The best order of 6 unequal ions in a linear harmonic trap

6 classical particles move on the x axis: 3 of kind A (charge q = 1, trap energy 0.5x²), 1 of kind B (charge q = 2, trap energy x²) and 2 of kind C (charge q = 4, trap energy 2x²). A pair at distance r adds qq′/r. Find the order in the ground state, and enclose its energy E₀.

Bounds, including the cost of other orders, are rounded outwards (lower ones down, upper ones up), and the closest rival's energy down and its slack up. Percentages come from the printed bounds.

Clusters first. Write each trap energy as kx²/2. The k total 13, so Lagrange's identity bounds the trap energy below by Σ_pairs kk′r²/26, and each pair can be minimized alone.
pair | number | energy | best r | minimum
AA | 3 | (1/26)r² + 1/r | 2.351 | 0.6379
AB | 3 | (1/13)r² + 2/r | 2.351 | 1.2759
AC | 6 | (2/13)r² + 4/r | 2.351 | 2.5517
BC | 2 | (4/13)r² + 8/r | 2.351 | 5.1035
CC | 1 | (8/13)r² + 16/r | 2.351 | 10.2070
So E₀ ≥ 41.46. The sum of a triple's three such pair energies has the minimum (certified as below) AAA 2.135 (×1), ABA 3.478 (×3), ACA 6.083 (×6), ACB 9.557 (×6), ACC 16.402 (×3), BCC 22.429 (×1). Each pair lies in 4 triples, and dividing the total by 4 gives E₀ ≥ 44.51. The 15 clusters of 4, divided by 6, give 47.23. The 6 clusters of 5, divided by 4, give 49.56.

In a fixed order each pair energy is convex in x′ − x, so it lies above its tangent at trial positions, a constant force qq′/r². The particles then decouple. With G the net force on one from the others, minimizing kx²/2 − Gx gives E ≥ E_trial − Σ (kx − G)²/(2k) for that whole order. Take AACCBA at −2.96, −2.14, −0.98, 0.57, 1.9, 2.93. For each later particle, a row gives the distance, the pair energy and the force on that particle.
A₁ | 0.82, 1.21951, 1.4872 | 1.98, 2.0202, 1.0203 | 3.53, 1.13314, 0.321 | 4.86, 0.41152, 0.0847 | 5.89, 0.16978, 0.0288
A₂ | 1.16, 3.44828, 2.9727 | 2.71, 1.47601, 0.5447 | 4.04, 0.49505, 0.1225 | 5.07, 0.19724, 0.0389
C₃ | 1.55, 10.32258, 6.6597 | 2.88, 2.77778, 0.9645 | 3.91, 1.02302, 0.2616
C₄ | 1.33, 6.01504, 4.5226 | 2.36, 1.69492, 0.7182
B₅ | 1.03, 1.94175, 1.8852
particle | G | kx | slack
A₁ | −2.942 | −2.96 | 0.00016
A₂ | −2.1916 | −2.14 | 0.0013
C₃ | −3.8928 | −3.92 | 9.2×10⁻⁵
C₄ | 2.2846 | 2.28 | 2.6×10⁻⁶
B₅ | 3.8091 | 3.8 | 2.1×10⁻⁵
A₆ | 2.9327 | 2.93 | 3.6×10⁻⁶
The rows' pair energies sum to 4.95415 + 5.61658 + 14.12338 + 7.70996 + 1.94175, and the trap adds 17.14365. The minimum for AACCBA is therefore in [51.4878, 51.4895].

trial for AACCBA | lower | upper | gap/E₀
equal spacing 1.2 from −3.1, matched to the equilibrium | 42 | 53 | 21%
equilibrium rounded to 0.1 | 51.05 | 51.54 | 0.95%
equilibrium rounded to 0.01 | 51.4878 | 51.4895 | 0.0033%
equilibrium rounded to 0.001 | 51.4893166 | 51.4893251 | 1.7×10⁻⁵%
Measured from the final upper bound, the cluster bounds leave 19%, 14%, 8.3% and 3.7%.

The closest rival, AACCAB, taken at −2.96, −2.15, −0.98, 0.56, 1.66, 2.57, has the unbalanced forces −0.02, 0.049, −0.093, 0.088, −0.08, 0.045, so it can't go below its energy less its slack, 51.745 − 0.008 = 51.737. Certifying all 30 orders (up to reflection) at their equilibria, in interval arithmetic, took 0.05 s. The table has the lowest 14 and the highest two.
rank | order | spacings | E, at least
1 | AACCBA | 0.82, 1.17, 1.55, 1.33, 1.03 | 51.4893236
2 | AACCAB | 0.81, 1.16, 1.55, 1.09, 0.92 | 51.745
3 | AABCCA | 0.79, 0.87, 1.26, 1.57, 1.36 | 51.746
4 | AAACCB | 0.78, 0.68, 1.07, 1.55, 1.45 | 51.846
5 | ABACCA | 1.01, 0.83, 1.04, 1.57, 1.36 | 51.856
6 | AACBCA | 0.81, 1.16, 1.24, 1.26, 1.35 | 51.858
7 | ABCACA | 1.03, 1.32, 1.03, 1.06, 1.35 | 51.867
8 | AACACB | 0.81, 1.15, 1.03, 1.04, 1.44 | 51.957
9 | ACACAB | 1.35, 1.05, 1.03, 1.08, 0.91 | 52.127
10 | ACCAAB | 1.36, 1.57, 1.02, 0.63, 0.87 | 52.185
11 | ACABCA | 1.34, 1.02, 0.77, 1.23, 1.34 | 52.352
12 | AABCAC | 0.78, 0.86, 1.25, 1.04, 1.10 | 52.50
13 | ACAACB | 1.34, 1.01, 0.60, 0.99, 1.43 | 52.50
14 | AAACBC | 0.78, 0.68, 1.06, 1.23, 1.30 | 52.54
29 | CAABAC | 1.02, 0.58, 0.72, 0.75, 1.04 | 54.26
30 | CAAABC | 1.02, 0.57, 0.55, 0.72, 1.25 | 54.39
The first equilibrium's energy is at most 51.4893237. So 51.4893236 ≤ E₀ ≤ 51.4893237, and the ground state is AACCBA. Any inequivalent order costs at least 0.25 more, about 0.49% of E₀.